Slowest relaxation of exchange of single quanta between equally spaced levels

N particles react by
A + C ⇌ 2B, k = 1 forward, 1 back
A + D ⇌ B + C, k = 1 forward, 1 back
A + E ⇌ B + D, k = 1 forward, 3 back
A + F ⇌ B + E, k = 3 forward, 1 back
B + D ⇌ 2C, k = 1 forward, 1 back
B + E ⇌ C + D, k = 1 forward, 3 back
B + F ⇌ C + E, k = 3 forward, 1 back
C + E ⇌ 2D, k = 1 forward, 3 back
C + F ⇌ D + E, k = 3 forward, 1 back
D + F ⇌ 2E, k = 9 forward, 1 back
at rates k·nn′/N, or k·n(n − 1)/N for like reactants. Bound the master equation's least nonzero decay rate Δ, over all compositions, as N → ∞.

All bounds are rounded outwards (lower ones down, upper ones up). The percentage width comes from the printed bounds.

Write dp/dt = −Hp/N. Detailed balance holds at A:B:C:D:E:F = 1:1:1:1:3:1, so H is similar to a sum of positive terms hᵢⱼ, one for each pair of particles. It conserves n(B) + 2n(C) + 3n(D) + 4n(E) + 5n(F). Two particles: H = [[1,−2], [−1,2]] on AC,BB; H = [[1,−1], [−1,1]] on AD,BC; H = [[1,−3,0], [−1,4,−2], [0,−1,2]] on AE,BD,CC; H = [[3,−1,0], [−3,2,−3], [0,−1,3]] on AF,BE,CD; H = [[3,−1,0], [−3,2,−6], [0,−1,6]] on BF,CE,DD; H = [[3,−1], [−3,1]] on CF,DE; H = [[9,−2], [−9,2]] on DF,EE; and H = 0 on any other pair. So a pair term has norm 11.

Upper bounds. The fractions obey a′ = −ac − ad − ae − 3af + b² + bc + 3bd + be, b′ = 2ac + ad + ae + 3af − 2b² − bc − 4bd − 2be − 3bf + c² + 3cd + ce, c′ = −ac + ad + b² − bc + 2bd + be + 3bf − 2c² − 3cd − 2ce − 3cf + 3d² + de, d′ = −ad + ae + bc − 4bd + be + c² − 3cd + 2ce + 3cf − 6d² − de − 9df + e², e′ = −ae + 3af + 3bd − 2be + 3bf + 3cd − 2ce + 3cf + 3d² − de + 18df − 2e², f′ = −3af + be − 3bf + ce − 3cf + de − 9df + e². Near an equilibrium, linear observables are eigenfunctions up to an error of order 1/√N, so each nonzero eigenvalue x of the linearized dynamics is at least Δ. Among the species present, its matrix is minus the Jacobian. For absent species it is instead minus the rate matrix of one such particle in that background, which counts as lost when a reaction leaves two of them. A search for equilibria with low x gave these examples. By composition A:B:C:D:E:F,
1:0:0:0:0:0 has [[0,0,0,0,0,0], [0,0,0,0,0,0], [0,0,1,0,0,0], [0,0,0,1,0,0], [0,0,0,0,1,0], [0,0,0,0,0,3]], x²(x − 1)³(x − 3) = 0, so Δ ≤ 1.
0:0:0:0:0:1 has [[3,0,0,0,0,0], [0,3,0,0,0,0], [0,0,3,0,0,0], [0,0,0,9,0,0], [0,0,0,0,0,0], [0,0,0,0,0,0]], x²(x − 3)³(x − 9) = 0, so Δ ≤ 3.
1024:256:64:16:12:1 has [[95,−636,768,256,768,3072], [−159,1179,−1980,−192,−576,−2304], [48,−495,1611,−1452,−144,−576], [4,−12,−363,2453,−1416,−48], [9,−27,−27,−1062,1728,−4320], [3,−9,−9,−3,−360,4176]]/1373, so Δ ≤ 0.6396.
1:1:1:1:3:1 has [[8,−9,0,−2,0,3], [−9,18,−9,0,0,0], [0,−9,18,−9,0,0], [−2,0,−9,32,−9,6], [0,0,0,−27,18,−27], [3,0,0,6,−9,18]]/8, x²(4096x⁴ − 57344x³ + 275328x² − 539136x + 365229) = 0, so Δ ≤ 1.582.
1:2:4:8:48:32 has [[156,−80,−1,−5,−1,3], [−160,236,−80,−5,−1,3], [−4,−160,235,−89,−2,6], [−40,−20,−178,453,−99,60], [−48,−24,−24,−594,213,−165], [96,48,48,240,−110,93]]/95, so Δ ≤ 1.196.

Lower bounds. H² sums products of pair terms that coincide (≥ 0), share one particle (T) or are disjoint (R ≥ 0). If T + tR ≥ κH for n particles and some fixed t, averaging over the n-subsets of N particles gives T + tR(n − 3)/(N − 3) ≥ κH(N − 2)/(n − 2). For large N the left side is at most H², so Δ ≥ κ/(n − 2). For n = 3, κ is the least generalized eigenvalue away from the zero mode. On the worst classes of connected states on which H acts:
AAD,ABC,BBB: H = [[2,−1,0], [−2,2,−6], [0,−1,6]], T = [[2,−2,6], [−4,7,−30], [2,−5,24]], κ² − 5κ + 3 = 0, κ = (5 − √13)/2
AAE,ABD,ACC,BBC: H = [[2,−3,0,0], [−2,5,−2,−2], [0,−1,4,−2], [0,−1,−2,4]], T = [[2,−6,0,6], [−4,12,−2,−10], [0,−1,10,−8], [2,−5,−8,12]], 3κ³ − 17κ² + 22κ + 1 = 0, κ = −0.04395
AAF,ABE,ACD,BBD,BCC: H = [[6,−1,0,0,0], [−6,3,−3,−6,0], [0,−1,5,−2,−2], [0,−1,−1,10,−2], [0,0,−1,−2,4]], T = [[18,−4,0,6,0], [−24,10,−3,−42,12], [0,−1,15,−14,−10], [6,−7,−7,64,−14], [0,2,−5,−14,12]], 12κ⁴ − 163κ³ + 722κ² − 1187κ + 496 = 0, κ = 0.6211
ADF,AEE,BCF,BDE,CCE,CDD: H = [[13,−2,−1,−1,0,0], [−9,4,0,−3,0,0], [−1,0,7,−1,−2,0], [−3,−2,−3,7,−2,−6], [0,0,−3,−1,6,−6], [0,0,0,−1,−2,12]], T = [[78,−10,−15,−8,4,0], [−45,10,18,−9,0,18], [−15,4,33,−7,−14,12], [−24,−6,−21,34,4,−72], [6,0,−21,2,24,−54], [0,2,6,−12,−18,96]], 161κ⁵ − 3601κ⁴ + 28758κ³ − 96740κ² + 114880κ + 2400 = 0, κ = −0.02053
AFF,BEF,CDF,CEE,DDE: H = [[6,−1,0,0,0], [−6,5,−3,−2,0], [0,−1,15,−2,−2], [0,−3,−9,6,−6], [0,0,−3,−2,8]], T = [[18,−6,0,2,0], [−36,18,−27,−6,12], [0,−9,129,−14,−26], [18,−9,−63,24,−18], [0,6,−39,−6,32]], 8κ⁴ − 135κ³ + 712κ² − 1327κ + 558 = 0, κ = 0.5838
BFF,CEF,DDF,DEE: H = [[6,−1,0,0], [−6,5,−6,−2], [0,−1,24,−2], [0,−3,−18,4]], T = [[18,−6,0,2], [−36,18,−90,2], [0,−15,378,−32], [18,3,−288,28]], 5κ³ − 101κ² + 360κ − 153 = 0, κ = 0.4910
CFF,DEF,EEE: H = [[6,−1,0], [−6,10,−6], [0,−9,6]], T = [[18,−12,6], [−72,57,−30], [54,−45,24]], κ² − 7κ + 3 = 0, κ = (7 − √37)/2
That proves nothing.
For n = 4, t = 1, κ is the least generalized eigenvalue away from the zero mode. On the worst classes of connected states on which H acts:
AAAE,AABD,AACC,ABBC,BBBB: H = [[3,−3,0,0,0], [−3,6,−2,−2,0], [0,−1,6,−2,0], [0,−2,−4,5,−12], [0,0,0,−1,12]], T + R = [[6,−12,0,6,0], [−12,26,−4,−14,24], [0,−2,28,−14,24], [6,−14,−28,36,−168], [0,2,4,−14,120]], (κ − 4)(4κ³ − 63κ² + 220κ − 40) = 0, κ = 0.1923
AAAF,AABE,AACD,ABBD,ABCC,BBBC: H = [[9,−1,0,0,0,0], [−9,4,−3,−6,0,0], [0,−1,7,−2,−2,0], [0,−2,−2,11,−2,−3], [0,0,−2,−2,6,−6], [0,0,0,−1,−2,9]], T + R = [[54,−8,0,6,0,0], [−72,22,−6,−54,12,18], [0,−2,38,−20,−18,18], [18,−18,−20,94,−12,−42], [0,4,−18,−12,40,−66], [0,2,6,−14,−22,72]], 54κ⁵ − 1581κ⁴ + 17311κ³ − 86388κ² + 185628κ − 113240 = 0, κ = 0.9703
the 11 states connected to AADF: κ = 0.7732
the 11 states connected to ACFF: κ = 1.074
So Δ ≥ 0.0961.

Lower bounds on Δ as n grows. Knabe's version uses only the n-particle gap ε and the pair term's norm, and the other columns are κ/(n − 2):
n | largest matrix | gap ε of H ≥ | Knabe (ε − 11)/(n − 2) | t = 0 | t = 1 | t = 100 | seconds
3 | 6 | 2 | none | fails (≈ −0.044) | fails (≈ −0.044) | fails (≈ −0.044) | 0.05
4 | 12 | 2.381 | none | 0.0951 | 0.0961 | 0.0984 | 0.2
5 | 20 | 2.833 | none | 0.184 | 0.186 | 0.189 | 0.2
7 | 49 | 3.885 | none | 0.300 | 0.302 | 0.305 | 0.4
10 | 141 | 5.598 | none | 0.392 | 0.405 | 0.408 | 1

So 0.408 ≤ Δ ≤ 0.6396, a width of 36% of the upper bound. A worst state (uncertified) at n = 10, t = 100 has mean composition 84:7:<1:2:7:≈0%, against 75:19:5:1:1:<1% (100% in all before rounding) for the best equilibrium above.